Two electrons in a triple well, in one dimension

Two electrons (ħ = m = 1) move in the continuum on the whole line, in the potential v(x) = −2/cosh²((x + 2)/0.75) − 2/cosh²(x/0.75) − 2.5/cosh²((x − 2)/0.75). They have the softened Coulomb repulsion w(r) = 0.5/√(r² + 0.25). E is the lowest singlet, and E′ the lowest triplet.

Bounds, including those on v, orbital energies and Onsager's cost, are rounded outwards (lower ones down, upper ones up). Tabulated gaps come from the printed numbers.

Cutting the line at ±7 with Neumann conditions can only lower E, and v ≥ −0.001 outside. With one or two electrons out there, their repulsion dropped and the rest bounded as below, the energy is at least −1.590 − 0.001 = −1.591 or −2 × 0.001 = −0.002. So a lower bound for |x| < 7 holds on the whole line, up to −1.591.

Inside the cuts, orbitals 1 to 4 have energies of at least −1.590, −1.278, −0.856, −0.052. Dropping w gives E ≥ −2 × 1.590 = −3.180.

Onsager: w is positive definite, so the two electrons with countercharges 0.3, 0.6 and 0.7 at −2, 0 and 2 have energy ≥ 0, self-terms included. In place of their repulsion, v gains 0.3w(|x + 2|) + 0.6w(|x|) + 0.7w(|x − 2|), at a cost of ½(2 + 0.3² + 0.6² + 0.7²)w(0) + 0.6w(2) + 0.21w(4) ≤ 1.642. The new levels inside the cuts give E ≥ −2 × 0.883 − 1.642 = −3.408, worse than dropping w.

A preliminary trial state gives E ≤ −2.77. Bazley's inequality w ≥ P[P(w + c)⁻¹P]⁻¹P − c holds for any projection P and shift c > 0. If P keeps the orbital products with energy under the cutoff −2.77 + c, all others stay at or above −2.77, and a finite matrix gives the bound. For the orbitals (1,1) alone, ⟨w⟩ ≈ 0.514 would become 1/1.0597 − 0.5 ≈ 0.444 at c = 0.5. The cutoff −2.27 keeps (1,1), (1,2), (1,3) and (2,2), where 1/(w + 0.5) ≈ [[1.060, −0.143, 0.028, −0.136], [−0.143, 1.174, −0.228, 0.119], [0.028, −0.228, 1.222, −0.104], [−0.136, 0.119, −0.104, 1.187]]. From unrounded entries and orbital energies, H becomes [[−2.708, 0.109, 0.006, 0.101], [0.109, −2.465, 0.160, −0.064], [0.006, 0.160, −2.092, 0.059], [0.101, −0.064, 0.059, −2.190]], which gives −2.781. The best trial state's main configurations in the first eight orbitals have these uncertified weights.
orbitals | energy | in that matrix's lowest state | in the best trial state
(1,1) | −2 × 1.590 = −3.180 | 0.7864 | 0.7522
(1,2) | −1.590 − 1.278 = −2.868 | 0.1606 | 0.1793
(2,2) | −2 × 1.278 = −2.556 | 0.0424 | 0.0479
(1,3) | −1.590 − 0.856 = −2.446 | 0.0106 | 0.0136
(2,3) | −1.278 − 0.856 = −2.134 | left out | 0.0037
(3,3) | −2 × 0.856 = −1.712 | left out | 0.0016
(1,4) | −1.590 − 0.052 = −1.642 | left out | 0.0010
all others | – | under 0.0005 | 0.0007

Rayleigh–Ritz with walls at ±7 gives upper bounds, and gaps are relative to w's effect, 0.408.
c | cutoff | Neumann states | lower | upper | gap | time
0.5 | −2.27 | 4 | −2.781 | −2.762 | 4.7% | 30 ms
1.5 | −1.27 | 10 | −2.7740 | −2.7705 | 0.86% | 30 ms
3 | 0.23 | 31 | −2.7728 | −2.7715 | 0.32% | 30 ms
10 | 7.23 | 150 | −2.772331 | −2.772268 | 0.015% | 60 ms
30 | 27.23 | 477 | −2.7723138 | −2.7723092 | 0.0011% | 0.30 s
So −2.7723138 ≤ E ≤ −2.7723092. Even without w, the enclosures of the orbital energies would leave a gap of 1.5×10⁻⁶. The trial state has ⟨w⟩ ≈ 0.302 and largest natural occupations 1.817, 0.178, 0.005, under 0.001, with 0.38, 0.66 and 0.96 electrons nearest to x = −2, 0 and 2.

The same method encloses the other state.
state | bound without w (inside the cuts) | main orbitals and weight | lower | upper | minus E
lowest triplet | −2.868 | (1,2), 98% | −2.675633 | −2.675620 | [0.0966762, 0.0966938]

Other repulsions give:
w | E | E′ − E
0.05/√(r² + 0.25) | [−3.12921, −3.12919] | [0.28179, 0.28182]
0.125/√(r² + 0.25) | [−3.05728, −3.05727] | [0.23970, 0.23973]
0.25/√(r² + 0.25) | [−2.94835, −2.94834] | [0.17937, 0.17939]
0.75/√(r² + 0.25) | [−2.63982, −2.63981] | [0.05303, 0.05306]